Solvable potentials from below for a quartic single well

(a) A particle on the line has H = −d²/dx² + V with V = 2x⁴ − 4x³ + 9x² − 2x (ħ²/2m = 1). E₀ < E₁ < … are its levels. Bound the first levels from below, each by its own solvable potential, and enclose the spacing E₁ − E₀.
(b) As in (a), with V = 2x⁴ − 4x³ + 9x² − 9x.

Bounds are rounded outwards (lower ones down, upper ones up). Percentages and bounds on E₁ − E₀ come from the rounded numbers as printed.

(a) By the min–max principle, V ≥ V₀ + C everywhere puts each level at least C above the matching level of V₀. The best V₀ can differ for each n.

Level n = 0. The harmonic potential V₀ = 64x²/9 − 32x/15 has levels eₙ = (8/3)(2n + 1) − 4/25. Since
  V − V₀ + 1/50 = 2x⁴ − 4x³ + 17x²/9 + 2x/15 + 1/50 = 2(x² − x − 1/30)² + x²/45 + 4/225 ≥ 0
min–max gives E₀ ≥ 188/75 − 1/50 = 373/150.

Level n = 1. The harmonic potential V₀ = 9x² − 81x/20 has levels eₙ = 3(2n + 1) − 729/1600. Since
  V − V₀ + 11/20 = 2x⁴ − 4x³ + 41x/20 + 11/20 = 2(x − 11/8)²(x + 3/8)² + (1/16)(x − 1/10)² + 903/51200 ≥ 0
min–max gives E₁ ≥ 13671/1600 − 11/20 = 12791/1600.

Level n = 2. The harmonic potential V₀ = 961x²/100 − 961x/200 has levels eₙ = (31/10)(2n + 1) − 961/1600. Since
  V − V₀ + 1 = 2x⁴ − 4x³ − 61x²/100 + 561x/200 + 1 = 2(x² − x − 7/10)² + (1/3200)(x + 8)² + 607x²/3200 ≥ 0
min–max gives E₂ ≥ 23839/1600 − 1 = 22239/1600.

Upper bounds. The eigenvalues of H on any two-dimensional subspace, its Ritz values, lie above E₀ and E₁ in turn. Take φ = e^(−3(x − 1/4)²/2) and the orthogonal χ = (x − 1/4)φ. Matrix elements are taken as (g, Hh) = ∫(g′h′ + Vgh). Averaging over the normalized φ², x is Gaussian with mean 1/4 and variance 1/6, so ⟨x⟩ = 1/4, ⟨x²⟩ = 11/48, ⟨x³⟩ = 9/64, ⟨x⁴⟩ = 115/768, ⟨x⁵⟩ = 403/3072 and ⟨x⁶⟩ = 5809/36864. Then
  (φ, Hφ) = ⟨2x⁴ − 4x³ + 18x² − 13x/2 + 9/16⟩ = 115/384 − 9/16 + 33/8 − 13/8 + 9/16 = 1075/384
  (φ, Hχ) = ⟨2x⁵ − 9x⁴/2 + 19x³ − 11x² − 13x/16 + 39/64⟩ = 403/1536 − 345/512 + 171/64 − 121/48 − 13/64 + 39/64 = 7/48
  (χ, Hχ) = ⟨2x⁶ − 5x⁵ + 161x⁴/8 − 63x³/4 − 17x²/16 + 37x/16 + 169/256⟩ = 5809/18432 − 2015/3072 + 18515/6144 − 567/256 − 187/768 + 37/64 + 169/256 = 3347/2304
  ‖χ‖² = ⟨x² − x/2 + 1/16⟩ = 11/48 − 1/8 + 1/16 = 1/6
The Ritz values solve (E − 1075/384)(E − 3347/384) = 49/384, so E₀ ≤ 737/128 − √((71/24)² + 49/384) < 2.78 and E₁ ≤ 737/128 + √((71/24)² + 49/384) < 8.74.

So 2.48 ≤ E₀ ≤ 2.78 and 7.99 ≤ E₁ ≤ 8.74, which gives 5.21 ≤ E₁ − E₀ ≤ 6.26. Numerically (not certified) the levels are 2.768, 8.699 and 15.087, so the lower bounds 2.48, 7.99 and 13.89 miss by 4.9%, 12% and 20% of the first spacing.

(b) Level n = 0. The harmonic potential V₀ = 169x²/25 − 2197x/250 has levels eₙ = (13/5)(2n + 1) − 28561/10000. Since
  V − V₀ + 3/500 = 2x⁴ − 4x³ + 56x²/25 − 53x/250 + 3/500 = 2(x² − x + 1/20)² + (9/250)(x − 1/6)² + x²/250 ≥ 0
min–max gives E₀ ≥ −2561/10000 − 3/500 = −2621/10000.

Level n = 1. The harmonic potential V₀ = 3249x²/400 − 3249x/320 has levels eₙ = (57/20)(2n + 1) − 3249/1024. Since
  V − V₀ + 3/16 = 2x⁴ − 4x³ + 351x²/400 + 369x/320 + 3/16 = 2(x² − x − 3/10)² + (31/400)(x − 75/248)² + 327/793600 ≥ 0
min–max gives E₁ ≥ 27531/5120 − 3/16 = 26571/5120.

Level n = 2. The harmonic potential V₀ = 961x²/100 − 2883x/250 has levels eₙ = (31/10)(2n + 1) − 8649/2500. Since
  V − V₀ + 39/40 = 2x⁴ − 4x³ − 61x²/100 + 633x/250 + 39/40 = 2(x² − x − 2/3)² + (17/300)(x − 101/85)² + 4669/765000 ≥ 0
min–max gives E₂ ≥ 30101/2500 − 39/40 = 55327/5000.

Upper bounds. Take φ = e^(−3(x − 3/5)²/2) and the orthogonal χ = (x − 3/5)φ. Averaging over the normalized φ², x is Gaussian with mean 3/5 and variance 1/6, so ⟨x⟩ = 3/5, ⟨x²⟩ = 79/150, ⟨x³⟩ = 129/250, ⟨x⁴⟩ = 4297/7500, ⟨x⁵⟩ = 8597/12500 and ⟨x⁶⟩ = 1001363/1125000. Then
  (φ, Hφ) = ⟨2x⁴ − 4x³ + 18x² − 99x/5 + 81/25⟩ = 4297/3750 − 258/125 + 237/25 − 297/25 + 81/25 = −293/3750
  (φ, Hχ) = ⟨2x⁵ − 26x⁴/5 + 102x³/5 − 153x²/5 + 303x/25 − 18/125⟩ = 8597/6250 − 55861/18750 + 6579/625 − 4029/250 + 909/125 − 18/125 = −49/750
  (χ, Hχ) = ⟨2x⁶ − 32x⁵/5 + 588x⁴/25 − 1071x³/25 + 687x²/25 − 477x/125 + 4/625⟩ = 1001363/562500 − 68776/15625 + 210553/15625 − 138159/6250 + 18091/1250 − 1431/625 + 4/625 = 21107/22500
  ‖χ‖² = ⟨x² − 6x/5 + 9/25⟩ = 79/150 − 18/25 + 9/25 = 1/6
The Ritz values solve (E + 293/3750)(E − 21107/3750) = 2401/93750, so E₀ ≤ 3469/1250 − √((214/75)² + 2401/93750) < −0.08 and E₁ ≤ 3469/1250 + √((214/75)² + 2401/93750) < 5.64.

So −0.27 ≤ E₀ ≤ −0.08 and 5.18 ≤ E₁ ≤ 5.64, which gives 5.26 ≤ E₁ − E₀ ≤ 5.91. Numerically (not certified) the levels are −0.090, 5.616 and 11.902, so the lower bounds −0.27, 5.18 and 11.06 miss by 3.2%, 7.6% and 15% of the first spacing.